17 particles with the Coulomb repulsion 1/r in a periodic 3D cell

17 identical classical particles lie in a periodic cell of volume 17, which is the primitive cell of a bcc lattice. They and their images interact by v(r) = 1/r, in a uniform neutralizing background. Enclose e₀, the least value of the energy per particle e.

Bounds, including those on the frustration, are rounded outwards (lower ones down, upper ones up). Gaps come from the printed bounds.

The edges are 2.806, 2.806, 2.806, and the wave exp(2πik·x) with indices (n₁ n₂ n₃) has k² = q/5.248, where q = n₁² + n₂² + n₃² + n₁n₂ + n₁n₃ + n₂n₃. Take Ewald's split v = s + w with s = erfc(√π r)/r, and let a hat denote the Fourier transform. Then e = b + ½ Σ s(r) + ½ Σ m ŵ(k). The first sum is over a particle's partners and images, averaged over particles, and the second over k ≠ 0, with m = |Σ exp(2πik·x)|²/289. The constant is b = [−ŝ(0) − w(0)]/2 = −1.5. Both sums are nonnegative, and a particle's own images give 2.89×10⁻¹², so e₀ ≥ −1.5000.

A Bravais lattice fits if its reciprocal basis has integer indices with determinant ±17. The best found are:
basis | q | first three r (partners) | ½ Σ s | ½ Σ m ŵ | e, at most
(2 −1 −2) (1 −3 1) (1 0 2) | 5, 6, 7 | 0.972 (2), 1.022 (2), 1.175 (2) | 0.03311713 | 0.03624290 | −1.430639
(1 −2 −1) (2 −2 1) (2 1 −3) | 5, 5, 7 | 0.909 (2), 1.091 (2), 1.123 (2) | 0.03913 | 0.04232 | −1.4185
(1 0 1) (1 −3 0) (2 2 −3) | 3, 7, 9 | 0.825 (2), 0.986 (2), 1.026 (2) | 0.071 | 0.102 | −1.327
(1 0 1) (3 −1 −2) (0 3 −2) | 3, 7, 7 | 0.868 (2), 0.873 (2), 1.186 (2) | 0.071 | 0.102 | −1.327
The best of 304 numerical descents is lower by 0.004359. A particle's nearest partners average 0.47 at 0.93, 1.41 at 1.01, 0.71 at 1.05, 1.41 at 1.11, 2.82 at 1.14 and 4.24 at 1.18, and its verified energy gives e₀ ≤ −1.434998.

Following Delsarte and Yudin, move a function g(x) = Σ g_k cos(2πk·x)/17 from the first sum to the second. Both stay nonnegative if g lies below s summed over images and g_k ≥ −ŵ(k), and the bound rises by [g₀ − g(0)]/2. Linear programs find g, and Taylor bounds on boxes prove the inequality. Gaps are relative to the 0.0650 between b and the upper bound. Unused waves have g_k = 0, so their ½ Σ m ŵ is dropped, which is listed for the best trial on the same scale. The relaxed (dual) optimum can give an unused wave an impossible m ≤ −0.002, and the first with k² < 5.5 is named.
q up to | waves | lower bound | gap | dropped | violated | seconds
1 | 12 | −1.4967 | 95% | 53% | m(1 1 −1) = −0.65 | 0.1
3 | 42 | −1.4794 | 68% | 51% | m(2 0 0) = −0.21 | 0.2
6 | 86 | −1.4662 | 48% | 11% | m(3 0 0) = −0.049 | 0.3
12 | 248 | −1.44492 | 15% | 0.11% | m(4 0 −1) = −0.0093 | 0.3
19 | 530 | −1.44420 | 14% | under 0.1% | m(4 2 −2) = −0.018 | 0.5
25 | 766 | −1.444193 | 14% | under 0.1% | m(6 −1 −1) = −0.031 | 0.4
So −1.444193 ≤ e₀ ≤ −1.434998.

Some waves of the best certificate, with m averaged over those related by symmetry (uncertified; 0 means zero within the solvers' tolerance):
indices | number | q | k | ŵ | ŵ + g_k | m, relaxed | m, trial
(1 0 0) | 12 | 1 | 0.437 | 0.918 | 0.914 | 0 | 2×10⁻⁵
(1 1 −1) | 6 | 2 | 0.617 | 0.252 | 0.236 | 0 | 2×10⁻⁵
(2 0 −1) | 24 | 3 | 0.756 | 0.0924 | 0.0673 | 0 | 0.0012
(2 0 0) | 12 | 4 | 0.873 | 0.0381 | 0.0158 | 0 | 0.014
(2 1 −1) | 24 | 5 | 0.976 | 0.0167 | 0 | 0.0029 | 0.0040
(3 −1 −1) | 8 | 6 | 1.069 | 0.00767 | 0 | 0.55 | 0.72
(3 0 −1) | 48 | 7 | 1.155 | 0.00361 | 0 | 0.095 | 0.034
(2 2 −2) | 6 | 8 | 1.235 | 0.00174 | 0 | 0.69 | 0.57
(3 0 0) | 12 | 9 | 1.310 | 0.000848 | 0.0013 | 0 | 0.030
(3 1 −2) | 24 | 9 | 1.310 | 0.000848 | 0 | 0.013 | 0.063
Over all waves, and from unrounded values, the trial's ½ Σ (ŵ + g_k) m is 35% of the gap, with 14% from (2 0 0), and its pairs' s − g is the rest.

The infinite bcc crystal has e = −1.4442308. This cell provably frustrates it, by between 3.7×10⁻⁵ and 0.0093 per particle.